Sobolev-type inequalities for a linear-plus-quadratic potential in five dimensions

(a) A particle in five dimensions has H = −∇² + V with V = r² + r (ħ²/2m = 1). E₀ is its lowest energy with angular momentum ℓ = 2. Bound E₀ from below by integrals over the classically allowed region.
(b) As in (a), with V = r² + 9r.

Bounds are rounded outwards (lower ones down, upper ones up), and integrals are rounded up. Gaps and percentages come from the rounded numbers as printed.

(a) Writing ψ = r²Yf(r), with Y a spherical harmonic, makes f a radial function in 9 dimensions, with ∇²f = f″ + 8f′/r and weight r⁸.

On the line, a well −v binds with energy at most κ², where κ^(2p − 1) = Cₚ∫vᵖ, C₁ = 1/2, C₂ = 3/16 and C₃ = 5/36 (Keller's sharp form of Sobolev's inequality). In the variable ln r, H ≥ μ says that the well r²(μ − V) binds with κ ≤ 7/2. V increases, so for μ = V(R) it is enough that Cₚ∫r^(2p − 1)(μ − V)ᵖ dr over (0, R) is at most (7/2)^(2p − 1).

With r = Rs, μ − V = a(1 − s²) + b(1 − s), where a = R² and b = R. Let Iₚ = ∫r^(2p − 1)(μ − V)ᵖ over (0, R).

I₁ = R²(a/4 + b/6) = R⁴/4 + R³/6. At R = 2.1, with each term rounded up, that is at most 4.863 + 1.544 = 6.407, within the allowed 7, so E₀ ≥ 2.1² + 2.1 = 651/100 = 6.51.

I₂ = R⁴(a²/24 + 11ab/210 + b²/60) = R⁸/24 + 11R⁷/210 + R⁶/60. At R = 2.78, with each term rounded up, that is at most 148.7 + 67.3 + 7.7 = 223.7, within the allowed 686/3, so E₀ ≥ 2.78² + 2.78 = 26271/2500 = 10.5084.

I₃ = R⁶(a³/120 + 71a²b/4620 + ab²/105 + b³/504) = R¹²/120 + 71R¹¹/4620 + R¹⁰/105 + R⁹/504. At R = 2.81, with each term rounded up, that is at most 2020 + 1326 + 293 + 22 = 3661, within the allowed 151263/40, so E₀ ≥ 2.81² + 2.81 = 10.7061.

Upper bound. The mean energy of any trial state is at least E₀. The state f = e^(−a²r²/2) has ⟨rⁿ⁺²⟩/⟨rⁿ⟩ = (n + 9)/(2a²) and ⟨r⟩ = 128/(35√π·a), and kinetic energy 9a²/2. So ⟨H⟩ = 9a²/2 + 9/(2a²) + 128/(35√π·a), which has a minimum near a = 1.06, and a = 17/16 gives E₀ ≤ 2601/512 + 1152/289 + 2048/(595√π) < 11.0082.

So 10.7061 ≤ E₀ ≤ 11.0082, a gap of 2.7% of the height above the bottom of the well. Numerically (uncertified) E₀ ≈ 11.00679. On the same scale the lower bounds 6.5100, 10.5084 and 10.7061 miss it by 41%, 4.5% and 2.7%, and the upper by 0.013%.

(b) With r = Rs, μ − V = a(1 − s²) + b(1 − s), where a = R² and b = 9R.

I₁ = R²(a/4 + b/6) = R⁴/4 + 3R³/2. At R = 1.5, with each term rounded up, that is at most 1.266 + 5.063 = 6.329, within the allowed 7, so E₀ ≥ 1.5² + 9·1.5 = 63/4 = 15.75.

I₂ = R⁴(a²/24 + 11ab/210 + b²/60) = R⁸/24 + 33R⁷/70 + 27R⁶/20. At R = 2.11, with each term rounded up, that is at most 16.4 + 87.8 + 119.2 = 223.4, within the allowed 686/3, so E₀ ≥ 2.11² + 9·2.11 > 23.442.

I₃ = R⁶(a³/120 + 71a²b/4620 + ab²/105 + b³/504) = R¹²/120 + 213R¹¹/1540 + 27R¹⁰/35 + 81R⁹/56. At R = 2.15, with each term rounded up, that is at most 82 + 628 + 1629 + 1420 = 3759, within the allowed 151263/40, so E₀ ≥ 2.15² + 9·2.15 = 9589/400 > 23.972.

Upper bound. The state f = e^(−a²r²/2) has ⟨rⁿ⁺²⟩/⟨rⁿ⟩ = (n + 9)/(2a²) and ⟨r⟩ = 128/(35√π·a), and kinetic energy 9a²/2. So ⟨H⟩ = 9a²/2 + 9/(2a²) + 1152/(35√π·a), which has a minimum near a = 1.41, and a = 7/5 gives E₀ ≤ 441/50 + 225/98 + 1152/(49√π) < 24.381.

So 23.972 ≤ E₀ ≤ 24.381, a gap of 1.7% of the height above the bottom of the well. Numerically (uncertified) E₀ ≈ 24.3630. On the same scale the lower bounds 15.750, 23.442 and 23.972 miss it by 35%, 3.8% and 1.6%, and the upper by 0.074%.